Three electrons in a box with a barrier, in one dimension

Three electrons (ħ = m = 1) move in the continuum between hard walls at x = ±8, in the potential v(x) = χ[−0.25, 0.25], where χ is 1 on its interval and 0 elsewhere. They have the softened Coulomb repulsion w(r) = 1/√(r² + 1). E is the lowest doublet, and E′ the lowest quartet.

Bounds, including those on w, one-electron levels and Onsager's cost, are rounded outwards (lower ones down, upper ones up). Tabulated gaps come from the printed numbers.

The lowest one-electron levels are:
orbital | free wavenumber | energy to first order in v | certified at least
1 | (1/16)π | 0.019 + 0.062 | 0.052
2 | (1/8)π | 0.077 + 0.0002 | 0.077
3 | (3/16)π | 0.173 + 0.062 | 0.226
4 | (1/4)π | 0.308 + 0.001 | 0.309
5 | (5/16)π | 0.482 + 0.061 | 0.541
Dropping w gives E ≥ 2 × 0.052 + 0.077 = 0.181, and w ≥ w(16) ≥ 0.062 for each of three pairs raises that to 0.367.

Onsager: w is positive definite, so the three electrons with countercharges 0.7, 0.8 and 0.7 at −5.25, 0 and 5.25 have energy ≥ 0, self-terms included. In place of their repulsion, v gains 0.7w(|x + 5.25|) + 0.8w(|x|) + 0.7w(|x − 5.25|), at a cost of ½(3 + 0.7² + 0.8² + 0.7²)w(0) + 1.12w(5.25) + 0.49w(10.5) ≤ 2.567. The new levels give E ≥ 2 × 0.773 + 0.790 − 2.567 = −0.231, worse than dropping w.

A preliminary trial state gives E ≤ 0.91. Bazley's inequality w ≥ P[P(w + c)⁻¹P]⁻¹P − c holds for any projection P and shift c > 0. If P keeps the orbital products with energy under the cutoff 0.91 + 3c, all others stay at or above 0.91, and a finite matrix gives the bound. Projected singly, the pairs in the orbitals (1,1,2), even or odd under exchange, would trade means for harmonic means:
pair | number | ⟨w⟩ | 1/⟨1/(w + 0.05)⟩ − 0.05
(1,1) even | 1 | 0.370 | 0.242
(1,2) odd | 1.5 | 0.359 − 0.203 ≈ 0.156 | 0.141
(1,2) even | 0.5 | 0.359 + 0.203 ≈ 0.562 | 0.448
First order is about 0.181 + 0.370 + 1.5 × 0.156 + 0.5 × 0.562 ≈ 1.066. The cutoff 1.06 keeps 43 doublets and gives 0.903. The best trial state's main configurations in the first eight orbitals have these uncertified weights.
orbitals | energy | in that matrix's lowest state | in the best trial state
(1,1,2) | 2 × 0.052 + 0.077 = 0.181 | 0.6282 | 0.6205
(1,2,3) | 0.052 + 0.077 + 0.226 = 0.355 | 0.0869 | 0.0867
(1,1,4) | 2 × 0.052 + 0.309 = 0.413 | 0.0874 | 0.0838
(2,3,3) | 0.077 + 2 × 0.226 = 0.529 | 0.0793 | 0.0809
(1,3,4) | 0.052 + 0.226 + 0.309 = 0.587 | 0.0459 | 0.0483
(1,2,5) | 0.052 + 0.077 + 0.541 = 0.670 | 0.0309 | 0.0331
(3,3,4) | 2 × 0.226 + 0.309 = 0.761 | 0.0147 | 0.0164
all others | – | 0.0267 | 0.0303

Rayleigh–Ritz gives upper bounds, and gaps are relative to w's effect, 0.724.
c | cutoff | states | lower | upper | gap | time
0.05 | 1.06 | 43 | 0.9032 | 0.9063 | 0.43% | 30 ms
0.3 | 1.81 | 114 | 0.90472 | 0.90530 | 0.080% | 40 ms
1 | 3.91 | 407 | 0.905056 | 0.905133 | 0.011% | 0.14 s
2 | 6.91 | 1027 | 0.905091 | 0.905117 | 0.0036% | 0.56 s
So 0.905091 ≤ E ≤ 0.905117. Even without w, the enclosures of the orbital energies would leave a gap of 1.2×10⁻⁵. The trial state has ⟨Σw⟩ ≈ 0.596 and largest natural occupations 1.623, 0.981, 0.332, 0.049.

The same method encloses the other state.
state | bound without w | main orbitals and weight | lower | upper | minus E
lowest quartet | 0.355 | (1,2,3), 88% | 0.936220 | 0.936244 | [0.031103, 0.031153]

Other repulsions give:
w | E | E′ − E
0.1/√(r² + 1) | [0.26964, 0.26966] | [0.14961, 0.14966]
0.25/√(r² + 1) | [0.39255, 0.39259] | [0.11786, 0.11794]
0.5/√(r² + 1) | [0.58060, 0.58066] | [0.07672, 0.07681]
1.5/√(r² + 1) | [1.18676, 1.18681] | [0.01332, 0.01340]